A ring of 21 squares around 1/10 of a flux quantum

· · A B C ·
D E F G H ·
I J ○ K L M
N O ○ ○ P ·
Q R S T U ·

A flux f = 1/10 threads the hole ○, and the lettered unit squares are field-free, with Neumann walls. Bound the lowest eigenvalue λ₁ of the continuum magnetic Laplacian.

Bounds, including those on the difference between two levels, are rounded outwards (lower ones down, upper ones up). Gaps and that difference come from the printed bounds.

For an upper bound, let ψ have constant modulus, and let its phase change only across the strips from the hole to the outside: P, S and T of length 1; AF, IJ and NO of length 2; BGK and KLM of length 3. They cross at right angles in K, and add like resistors, to Σ1/length = 31/6, so λ₁ ≤ (π/5)²/(21×31/6) ≤ 0.00364.

From below, split ψ into its means on the squares and a remainder, which costs at least π². That gives 1/λ₁ ≤ 1/a + 1/π², where a is the lowest level of the squares' graph Laplacian, with the phase π/5 on RS. Less 0.00198, that matrix has these Gaussian pivots:

square | neighbours | diagonal | pivot
A | B F | 1.99802 | 1.998
B | A C G | 2.99802 | 2.498
C | B H | 1.99802 | 1.598
D | E I | 1.99802 | 1.998
E | D F J | 2.99802 | 2.498
F | A E G | 2.99802 | 1.972
G | B F H K | 3.99802 | 2.704
H | C G L | 2.99802 | 1.710
I | D J N | 2.99802 | 2.368
J | E I O | 2.99802 | 1.809
K | G L | 1.99802 | 1.468
L | H K M P | 3.99802 | 2.255
M | L | 0.99802 | 0.555
N | I O Q | 2.99802 | 2.403
O | J N R | 2.99802 | 1.704
P | L U | 1.99802 | 1.179
Q | N R | 1.99802 | 1.399
R | O Q S | 2.99802 | 1.140
S | R T | 1.99802 | 1.121
T | S U | 1.99802 | 1.106
U | P T | 1.99802 | 8.7×10⁻⁵

All 21 are positive, so a > 0.00198 and λ₁ ≥ 0.00197. On Crouzeix–Raviart triangles of diameter h:

h | edges | Liu's bound | linear Ritz | gap/Ritz | time
1 | 141 | 0.00216 | 0.00267 | 19% | 20 ms
1/2 | 534 | 0.00228 | 0.00250 | 8.8% | 40 ms
1/4 | 2076 | 0.002344 | 0.002426 | 3.4% | 80 ms
1/8 | 8184 | 0.002368 | 0.002401 | 1.4% | 0.3 s

Given Liu's bound on a higher level, Lehmann–Goerisch with quartic elements encloses two.

f | graph bound | given | λ₁ | λ₂ | strips' bound
1/12 | 0.00136 | λ₃ ≥ 0.337 | 0.001657 to 0.001658 | 0.1787 to 0.1788 | π²/3906 ≤ 0.00253
1/10 | 0.00197 | λ₃ ≥ 0.341 | 0.002384 to 0.002385 | 0.1754 to 0.1756 | 2π²/5425 ≤ 0.00364
1/6 | 0.00546 | λ₃ ≥ 0.361 | 0.006582 to 0.006583 | 0.1592 to 0.1594 | 2π²/1953 ≤ 0.0102
1/4 | 0.0120 | λ₃ ≥ 0.393 | 0.01460 to 0.01461 | 0.1358 to 0.1359 | π²/434 ≤ 0.0228
1/3 | 0.0209 | λ₃ ≥ 0.425 | 0.02526 to 0.02527 | 0.1126 to 0.1127 | 8π²/1953 ≤ 0.0405
5/12 | 0.0309 | λ₃ ≥ 0.453 | 0.03705 to 0.03706 | 0.09290 to 0.09292 | 25π²/3906 ≤ 0.0632
1/2 | 0.0366 | λ₃ ≥ 0.465 | 0.04379 to 0.04380 | 0.08344 to 0.08345 | 2π²/217 ≤ 0.0910

At f = 1/2 they avoid crossing by 0.0396 to 0.0397, and the lower quartic state has these probabilities, in percent and uncertified:

  ·   · 7.3 7.2 7.1   ·
6.2 6.5 6.9 6.7 6.4   ·
5.6 5.5   ○ 5.8 4.9 5.0
4.5 4.0   ○   ○ 2.4   ·
3.7 2.7 0.8 0.1 0.7   ·